The order of the levels of a model metal cluster of 20 electrons with a flat centre

In the continuum in three dimensions, H = −½∇² + V(r) in atomic units, with V(r) = −0.22/(1 + e^((r − 11)/1.6)). The parameters are round model values. A level's label starts with its number of radial nodes plus one. In what order do the bound levels come, as 20 spin-½ particles fill them, and how short a proof does each step have?

Bounds are rounded outwards (lower ones down, upper ones up), and each staircase's heights away from the curve that it bounds, sometimes with an extra margin. Gaps between levels come from the printed numbers.

At a fixed energy ε, the reduced radial function obeys w″ = Qw, with Q = ℓ(ℓ + 1)/r² + 2(V − ε). By Sturm's theorem its zeros count the sector's levels below ε, and raising Q can only remove zeros. So a staircase above Q can prove that one level is below ε, and a staircase below Q that the next is above. The table lists consecutive levels from a validated integration, with the running number of states. It then gives the gap to the next level, between the middles of their intervals and relative to the lower one's binding energy, a separating ε, and the fewest steps found for the two staircases, with at most 60 each and round radii.

level | E between | states | gap | ε | steps
1s | −0.1734 and −0.1733 | 2 | 23% | −0.15 | 3 + 4
1p | −0.1335 and −0.1334 | 8 | 33% | −0.11 | 7 + 4
1d | −0.08875 and −0.08874 | 18 | 9.7% | −0.084 | 32 + 25
2s | −0.08017 and −0.08016 | 20 | 48% | −0.06 | 5 + 5
1f | −0.04133 and −0.04132 | 34 | 18% | – | none found
2p | −0.03383 and −0.03382 | 40 | 97% | −0.011 | 10 + 7
3s | −0.001092 and −0.001091 | 42 | – | – | –
In this model the 20 particles close the 2s shell, at least 0.0388 below 1f.

Three of these pairs of staircases are written out below. On a step of height ±k², let a be k times its length. Then y = w′/w becomes k(y + k tanh a)/(k + y tanh a) for +k², and k(y − k tan a)/(k + y tan a) for −k². w starts at zero, and the last step adds a zero if it's entered with y < −k. A wall is an infinitely high step, which starts w at zero or ends the count. Each row gives the radius where a step ends, its height (proved in interval arithmetic), a, the new y and the zeros so far. The proof itself uses unrounded a and y.

For 1p < −0.11, Q = 2/r² + 0.22 − 0.44/(1 + e^(0.625(r − 11))), and a staircase above Q must give at least one zero:
r | height | a | y | zeros
1.75 | wall | – | ∞ | 0
3.2 | 0.435 | 0.9563 | 0.8881 | 0
4.7 | −0.021 | 0.2174 | 0.3637 | 0
8.3 | −0.121 | 1.252 | −0.1657 | 0
9.7 | −0.063 | 0.3514 | −0.3400 | 0
11.5 | 0.05 | 0.4025 | −0.6074 | 0
∞ | 0.224 | – | k ≈ 0.4733 | 1

For 1d > −0.11, Q = 6/r² + 0.22 − 0.44/(1 + e^(0.625(r − 11))), and a staircase below Q must give no zeros:
r | height | a | y | zeros
4.5 | 0.0837 | 1.302 | 0.3355 | 0
10 | −0.0693 | 1.448 | −0.1586 | 0
12 | −0.0066 | 0.1625 | −0.2529 | 0
∞ | 0.1082 | – | k ≈ 0.3289 | 0

For 2s < −0.06, Q = 0.12 − 0.44/(1 + e^(0.625r − 6.875)), and a staircase above Q must give at least two zeros:
r | height | a | y | zeros
4.8 | −0.311 | 2.677 | −1.112 | 0
9.1 | −0.217 | 2.003 | −0.01662 | 1
10.5 | −0.134 | 0.5125 | −0.2284 | 1
12.5 | −0.003 | 0.1095 | −0.4331 | 1
∞ | 0.121 | – | k ≈ 0.3479 | 2

For 1f > −0.06, Q = 12/r² + 0.12 − 0.44/(1 + e^(0.625(r − 11))), and a staircase below Q must give no zeros:
r | height | a | y | zeros
4.8 | 0.2097 | 2.198 | 0.4694 | 0
6.3 | 0.0044 | 0.09950 | 0.2797 | 0
11 | −0.0777 | 1.310 | −0.1607 | 0
13 | −0.0009 | 0.06000 | −0.2397 | 0
∞ | 0.093 | – | k ≈ 0.3050 | 0

For 2p < −0.011, Q = 2/r² + 0.022 − 0.44/(1 + e^(0.625(r − 11))), and a staircase above Q must give at least two zeros:
r | height | a | y | zeros
1.2 | wall | – | ∞ | 0
2.25 | 0.972 | 1.035 | 1.271 | 0
3.2 | −0.021 | 0.1377 | 0.5646 | 0
4.2 | −0.219 | 0.4680 | 0.2038 | 0
8.9 | −0.298 | 2.566 | 0.7369 | 1
10.5 | −0.213 | 0.7384 | 0.1291 | 1
11.5 | −0.148 | 0.3847 | −0.02344 | 1
12.5 | −0.088 | 0.2966 | −0.1169 | 1
14 | −0.026 | 0.2419 | −0.1909 | 1
∞ | 0.026 | – | k ≈ 0.1612 | 2

For 3s > −0.011, Q = 0.022 − 0.44/(1 + e^(0.625r − 6.875)), and a staircase below Q must give at most two zeros:
r | height | a | y | zeros
10.5 | −0.418 | 6.789 | 1.169 | 2
12 | −0.233 | 0.7241 | 0.2362 | 2
13 | −0.132 | 0.3633 | 0.07860 | 2
14 | −0.077 | 0.2775 | −0.0004062 | 2
15.5 | −0.037 | 0.2885 | −0.05754 | 2
19 | −0.003 | 0.1917 | −0.08562 | 2
∞ | 0.019 | – | k ≈ 0.1378 | 2